Delsarte–Yudin bounds for 102 particles on the sphere S² with the long-range repulsion −r

N = 102 classical particles lie on the unit sphere in ℝ³, and r is the chord between two. The energy E sums −r over all 5151 pairs, and E₀ is its minimum.

Bounds are rounded outwards (lower ones down, upper ones up). Gaps come from the printed bounds, and shares of the gap are rounded so that they add up.

With t = x·y = 1 − r²/2, a pair has f(t) = −(2 − 2t)^(1/2). The zonal polynomials of S² are P₁ = t, P₂ = (3t² − 1)/2, P₃ = (5t³ − 3t)/2, P₄ = (35t⁴ − 30t² + 3)/8, P₅ = (63t⁵ − 70t³ + 15t)/8, P₆ = (231t⁶ − 315t⁴ + 105t² − 5)/16, … By the addition theorem, each structure factor S_k = 1 + (1/51) Σ_pairs P_k(t) is a sum of squares. For h = Σ c_k P_k,
E = 5202 c₀ − 51 h(1) + Σ_pairs (f − h) + 51 Σ_(k≥1) c_k S_k,
so E₀ ≥ 5202 c₀ − 51 h(1) if h ≤ f and c₁, c₂, … ≥ 0.

Where should h touch f? The uniform moments are ⟨t^j⟩ = 0, 1/3, 0, 1/5, 0, 1/7, 0, 1/9, 0, … If S₁ to S_m vanished, a particle's 101 partners would have Σ t^j = 102⟨t^j⟩ − 1 = −1, 33, −1, 97/5, −1, 95/7, −1, 31/3, −1, … up to j = m. Rule m, the Gauss or Radau quadrature for these sums, puts w partners at each root t of a polynomial. As f's derivatives are nonnegative, its Hermite interpolant there is an h ≤ f. Each has c_k ≥ 0, and proves E₀ ≥ 51 Σ w f. The last column is the rule's own 1 + Σ w P_(m+1)(t), which no real configuration can make negative. The table skips some m, and its entries are calculated from the unrounded t and w.
m | polynomial | t (w) | f(t) | lower bound | S_(m+1)
1 | 101t + 1 | −0.010 (101) | −1.421 | −7321 | −49
2 | (t + 1)(25t − 8) | −1 (25.24), 8/25 (75.76) | −2.000, −1.166 | −7081 | −54
3 | 49t² + t − 16 | −0.582 (50.47), 0.561 (50.53) | −1.779, −0.9367 | −6992.1 | −38
4 | (t + 1)(40t² − 15t − 8) | −1 (11.21), −0.297 (51.72), 0.672 (38.07) | −2.000, −1.611, −0.8094 | −6964.2 | −40
5 | 155t³ + 5t² − 91t − 1 | −0.777 (28.02), −0.011 (44.84), 0.756 (28.14) | −1.885, −1.422, −0.6988 | −6948.9 | −31
7 | 1505t⁴ + 70t³ − 1260t² − 30t + 123 | −0.863 (17.53), −0.348 (32.86), 0.324 (32.88), 0.840 (17.74) | −1.930, −1.642, −1.163, −0.5652 | −6937.80 | −27
12 | (t + 1)(2145t⁶ − 759t⁵ − 2475t⁴ + 690t³ + 675t² − 115t − 25) | −1 (2.04), −0.857 (11.98), −0.547 (19.07), −0.134 (22.39), 0.302 (21.3), 0.675 (16.07), 0.914 (8.15) | −2.000, −1.927, −1.759, −1.506, −1.181, −0.8068, −0.4141 | −6932.391 | −20
17 | degree 9 | −0.971 (3.82), −0.849 (8.51), …, 0.532 (13.55), 0.768 (10.27), 0.929 (6.02) | −1.985, −1.923, …, −0.9670, −0.6814, −0.3772 | −6931.9645 | −2.0
18 | degree 10 | −1 (0.68), −0.949 (4.5), …, 0.535 (13.41), 0.768 (10.21), 0.929 (6.02) | −2.000, −1.974, …, −0.9645, −0.6805, −0.3771 | −6931.9636 | 14
At m = 19, the rule has a root outside (−1, 1). Rule 18 has S₂₀ = 13, S₂₁ = −12, S₂₂ = 0.70, S₂₃ = −0.72, S₂₄ = −0.16.

For an explicit h of degree 5, round the nodes to −0.8, −0.8, 0, 0, 0.8, 0.8 (doubled where h is tangent). Calculated unrounded and shown to 5 decimals, f's divided differences are
order 0: −1.89737, −1.89737, −1.41421, −1.41421, −0.63246, −0.63246
order 1: 0.52705, 0.60394, 0.70711, 0.9772, 1.58114
order 2: 0.09612, 0.12896, 0.33761, 0.75493
order 3: 0.04105, 0.13041, 0.52164
order 4: 0.05585, 0.24452
order 5: 0.11792
h = −1.89737 + 0.52705(t + 0.8) + 0.09612(t + 0.8)² + 0.04105(t + 0.8)²t + 0.05585(t + 0.8)²t² + 0.11792(t + 0.8)²t²(t − 0.8)
= −1.41421 + 0.70711t + 0.13717t² + 0.05494t³ + 0.15019t⁴ + 0.11792t⁵
= −1.33845 + 0.79061 P₁ + 0.17726 P₂ + 0.07439 P₃ + 0.03433 P₄ + 0.01497 P₅.
Here f − h = (t + 0.8)²t²(t − 0.8)² f⁽⁶⁾(ξ)/720 ≥ 0, h(1) = −0.24689 and E₀ ≥ −6951.

Rule 18 violates S₂₁ ≥ 0. Linear programs go further, with h ≤ f proved in interval arithmetic.
degree | k > 18 held at S_k ≈ 0 | nearest shells t (w) with w ≥ 0.01, uncertified | lower bound | next S_k ≤ −0.002 (k ≤ 46) | seconds
21 | 21 | 0.536 (13.32), 0.769 (10.19), 0.929 (6.01) | −6931.9633 | S₂₂ = −6.7 | 0.06
22 | 21, 22 | 0.538 (13.17), 0.769 (10.16), 0.929 (6.01) | −6931.9630 | S₂₃ = −9.5 | 0.07
23 | 21, 22, 23 | 0.548 (12.26), 0.771 (9.99), 0.929 (5.98) | −6931.9613 | S₂₄ = −6.5 | 0.08
24 | 21, 22, 23, 24 | 0.558 (11.02), 0.771 (9.89), 0.929 (5.98) | −6931.9607 | S₂₅ = −9.4 | 0.07
46 | 20, 21, 22, 23, 24, 25, 26, 27, 28, 29, 30, 31, 35, 36, 40, 41, 42, 43, 44, 45, 46 | 0.731 (5.57), 0.795 (5.38), 0.93 (5.85) | −6931.9547 | – | 0.2

The best of 1000 numerical descents has, numerically, the point group D3, 17 kinds of site and the Delaunay coordinations 5 (×12), 6 (×90), with t from −0.998 to 0.939. Its verified energy gives −6931.9547 ≤ E₀ ≤ −6931.9325. Random positions average −6868.00, so the correlation energy (the amount that the upper bound saves) is 63.93. Relative to the correlation energy, the gap is 609% at degree 1, 233% at 2, 94% at 3, 50% at 4, 27% at 5, 9.2% at 7, 0.72% at 12, 0.050% at 17, 0.049% at 18, 0.048% at 21, 0.048% at 22, 0.045% at 23, 0.044% at 24 and 0.035% at 46.

Of the remaining gap of 0.0222, Σ (f − h) supplies 39.2% (all shares are uncertified, and from unrounded values). Here the trial's pairs are assigned to the relaxed optimum's nearest shell in t, for the first 7 of 20:
r | partners, relaxed | partners, trial | share of gap
0.375 | 5.85 | 6 | 35.1%
0.640 | 5.38 | 5.12 | 2.3%
0.734 | 5.57 | 6.06 | 0.5%
0.951 | 9.12 | 7.82 | 0.1%
1.036 | 3.39 | 4.06 | under 0.1%
1.091 | 2.43 | 3.53 | under 0.1%
1.229 | 9.93 | 7.18 | under 0.1%
The S_k supply 60.8%, with 29.3% from those that the next table leaves out. Forbidding P_k at degree 46 adds the last column to the relative gap. A 0 means zero within the solvers' tolerance.
k | c_k | relaxed S_k | trial S_k | share of gap | loss
1 | 0.799 | 0 | 0 | 0% | 3700%
2 | 0.189 | 0 | 3.7×10⁻⁸ | under 0.1% | 490%
14 | 0.000628 | 0 | 0.091 | 13.3% | 0.30%
16 | 0.000131 | 0 | 0.075 | 2.3% | 0.059%
17 | 3.77×10⁻⁵ | 0 | 0.46 | 4.0% | 0.013%
18 | 0 | 4.3 | 6.4 | 0% | 0
19 | 0 | 12 | 6.7 | 0% | 0
20 | 1.37×10⁻⁵ | 0 | 0.69 | 2.2% | 0.00019%
21 | 3.43×10⁻⁵ | 0 | 0.23 | 1.8% | 0.0076%
22 | 4.85×10⁻⁵ | 0 | 0.70 | 7.9% | 0.0062%

No slack term can exceed the gap, so a ground state has every r ≥ 0.15 (by interval bounds on the last f − h; the trial's least is 0.348) and S₁ ≤ 0.0222/(51c₁) ≤ 0.00055, or |Σx| ≤ 0.24.